Counting the levels of a string-breaking potential for bottomonium

In the continuum in three dimensions, H = −0.2∇² + V(r), in GeV and GeV⁻¹, for two quarks of mass 5, with V(r) = −0.5/r + (1 − e^(−0.2r)). For E = 0.997, 0.9 and 0.7, limit the number N(ℓ) of levels below E with angular momentum ℓ, and the total Σ(2ℓ + 1)N(ℓ).

Limits and their constants are rounded outwards to the digits shown (lower ones down, upper ones up), before being turned into whole counts. The tables' limits and the percentages come from the printed numbers.

In t = ln r, N(ℓ) counts the levels of −d²/dt² − q below −λ², where λ = ℓ + ½ and q = r²(E − V)/0.2. At E = 0.997, q = 2.5r − 0.015r² + 5r²e^(−0.2r), which peaks at r ≈ 83 and vanishes at 167. As q ≤ 104.17 ≤ 10.5², only ℓ ≤ 9 can count (Hardy). Each nodal interval needs its own share of ∫q₊^p dt, where q₊ = max(q, 0) (Bargmann for p = 1, otherwise Glaser–Martin–Grosse–Thirring):
∫q₊ dt ≈ 333.33, times 1/2, gives N ≤ 166.7/λ
∫q₊² dt ≈ 26014, times 3/16, gives N ≤ 4878/λ³
∫q₊⁴ dt ≈ 1.9376×10⁸, times 945/8192, gives N ≤ 22360000/λ⁷
∫√q₊ dt ≈ 43.202, times 2/π, gives N ≤ 27.51, as V is monotonic (Calogero–Cohn)
Solvable wells in t, with y ∝ r^b, give both limits. Morse's c + A(2y − y²) has ⌈(√A − √(λ² − c))/|b| − ½⌉ levels. A negative count means none. Interval arithmetic proves:
(a) Aimed at ℓ = 6, y = r/83 allows q ≥ −5.86 + 110(2y − y²), so N ≥ ⌈9.988 − √(λ² + 5.86)⌉.
(b) Aimed at ℓ = 0, y = r/77 allows q ≥ −0.01 + 100(2y − y²), so N ≥ ⌈9.500 − √(λ² + 0.01)⌉.
(c) Aimed at ℓ = 6, y = √(r/48) allows q ≤ 0.04 + 130(2y − y²), so N ≤ ⌈22.304 − 2√(λ² − 0.04)⌉.
(d) Aimed at ℓ = 0, y = (r/61)^(2/3) allows q ≤ 190(2y − y²), so N ≤ ⌈20.177 − 3λ/2⌉.
The table has the three integral limits that depend on λ, which are to be rounded down, and the lettered ones, which are to be rounded up. Then come the range that all the limits prove, Calogero and Cohn's included, and the true N from a validated node count.
ℓ | p=1 | p=2 | p=4 | (a) | (b) | (c) | (d) | proved | N
0 | 333.4 | 39100 | 2870000000 | 7.51 | 8.99 | 21.39 | 19.43 | 9–20 | 13
1 | 111.2 | 1450 | 1310000 | 7.14 | 7.99 | 19.34 | 17.93 | 8–18 | 12
2 | 66.7 | 313 | 36700 | 6.50 | 6.99 | 17.33 | 16.43 | 7–17 | 12
3 | 47.7 | 114 | 3480 | 5.73 | 5.99 | 15.32 | 14.93 | 6–15 | 11
4 | 37.1 | 53.6 | 599 | 4.87 | 4.99 | 13.32 | 13.43 | 5–14 | 10
5 | 30.4 | 29.4 | 147 | 3.97 | 3.99 | 11.32 | 11.93 | 4–12 | 8
6 | 25.7 | 17.8 | 45.7 | 3.05 | 2.99 | 9.32 | 10.43 | 4–10 | 7
7 | 22.3 | 11.6 | 16.8 | 2.10 | 1.99 | 7.31 | 8.93 | 3–8 | 6
8 | 19.7 | 7.95 | 6.98 | 1.15 | 0.99 | 5.31 | 7.43 | 2–6 | 4
9 | 17.6 | 5.69 | 3.21 | 0.18 | −0.01 | 3.31 | 5.93 | 1–3 | 1
The total, 632, is bracketed by 9 + 24 + 35 + 42 + 45 + 44 + 52 + 45 + 34 + 19 = 349 and 20 + 54 + 85 + 105 + 126 + 132 + 130 + 120 + 102 + 57 = 931. For ℓ ≤ 9, Bargmann alone allows 3289, and all the integrals 1517. Numerically, as λ rises from ½, N drops at λ ≈ 1.499, 2.677, 3.724, 4.657, 5.495, 6.248, 6.921, 7.531, 8.011, 8.516, 8.785, 9.266 and 9.711. These have Σλ ≈ 83.041 and Σλ³ ≈ 4864.7, which are 50% and 99.7% of their Lieb–Thirring limits, 166.7 and 4878.

At E = 0.9, q = 5r²e^(−0.2r) − 0.5r(r − 5), which peaks at r ≈ 7.2 and vanishes at 13.8. As q ≤ 53.5 ≤ 7.5², only ℓ ≤ 6 can count. The integrals are about 82.143, 3009.0, 6030300 and 17.497, so N ≤ 41.08/λ, 564.2/λ³, 695700/λ⁷ and 11.14.
Pöschl and Teller's c + Ay/(1 + y)² has ⌈(√(A + b²/4) − 2√(λ² − c))/b − ½⌉ levels.
(a) Aimed at ℓ = 4, y = r/7.2 allows q ≥ −20.69 + 73(2y − y²), so N ≥ ⌈8.044 − √(λ² + 20.69)⌉.
(b) Aimed at ℓ = 0, y = (r/7.7)^(5/4) allows q ≥ −1.75 + 52(2y − y²), so N ≥ ⌈5.268 − 4√(λ² + 1.75)/5⌉.
(c) Aimed at ℓ = 4, y = (r/6.5)³ allows q ≤ 13.2 + 180y/(1 + y)², so N ≤ ⌈4.000 − 2√(λ² − 13.2)/3⌉ for λ² > 13.2.
(d) Aimed at ℓ = 0, y = r/12 allows q ≤ 70(2y − y²), so N ≤ ⌈7.867 − λ⌉.
ℓ | p=1 | p=2 | p=4 | (a) | (b) | (c) | (d) | proved | N
0 | 82.2 | 4520 | 89100000 | 3.46 | 4.13 | none | 7.37 | 5–8 | 5
1 | 27.4 | 168 | 40800 | 3.25 | 3.66 | none | 6.37 | 4–7 | 4
2 | 16.5 | 36.2 | 1140 | 2.85 | 3.005 | none | 5.37 | 4–6 | 4
3 | 11.8 | 13.2 | 109 | 2.30 | 2.27 | none | 4.37 | 3–5 | 3
4 | 9.13 | 6.20 | 18.7 | 1.64 | 1.51 | 2.23 | 3.37 | 2–3 | 2
5 | 7.47 | 3.40 | 4.57 | 0.90 | 0.74 | 1.25 | 2.37 | 1–2 | 1
6 | 6.32 | 2.06 | 1.42 | 0.11 | −0.04 | 0.41 | 1.37 | 1 | 1
The total, 100, is bracketed by 5 + 12 + 20 + 21 + 18 + 11 + 13 = 100 and 8 + 21 + 30 + 35 + 27 + 22 + 13 = 156.

At E = 0.7, q = 2.5r − 1.5r² + 5r²e^(−0.2r), which peaks at r ≈ 4.3 and vanishes at 7.31. As q ≤ 22.14 ≤ 5.5², only ℓ ≤ 4 can count. The integrals are about 31.870, 470.13, 158990 and 10.967, so N ≤ 15.94/λ, 88.15/λ³, 18350/λ⁷ and 6.99.
(a) Aimed at ℓ = 3, y = (r/4.3)^(5/4) allows q ≥ −3.91 + 26(2y − y²), so N ≥ ⌈3.579 − 4√(λ² + 3.91)/5⌉.
(b) Aimed at ℓ = 0, y = (r/4.3)^(3/2) allows q ≥ 22(2y − y²), so N ≥ ⌈2.626 − 2λ/3⌉.
(c) Aimed at ℓ = 3, y = (r/4)³ allows q ≤ 5.78 + 68y/(1 + y)², so N ≤ ⌈2.294 − 2√(λ² − 5.78)/3⌉ for λ² > 5.78.
(d) Aimed at ℓ = 0, y = r/4 allows q ≤ 23(2y − y²), so N ≤ ⌈4.296 − λ⌉.
ℓ | p=1 | p=2 | p=4 | (a) | (b) | (c) | (d) | proved | N
0 | 31.9 | 706 | 2350000 | 1.94 | 2.29 | none | 3.80 | 3–4 | 3
1 | 10.7 | 26.2 | 1080 | 1.59 | 1.62 | none | 2.80 | 2–3 | 2
2 | 6.38 | 5.65 | 30.1 | 1.02 | 0.95 | 1.84 | 1.80 | 2 | 2
3 | 4.56 | 2.06 | 2.86 | 0.36 | 0.29 | 0.60 | 0.80 | 1 | 1
4 | 3.55 | 0.97 | 0.50 | −0.36 | −0.38 | −0.24 | −0.20 | 0 | 0
The total, 26, is bracketed by 3 + 6 + 10 + 7 = 26 and 4 + 9 + 10 + 7 = 30.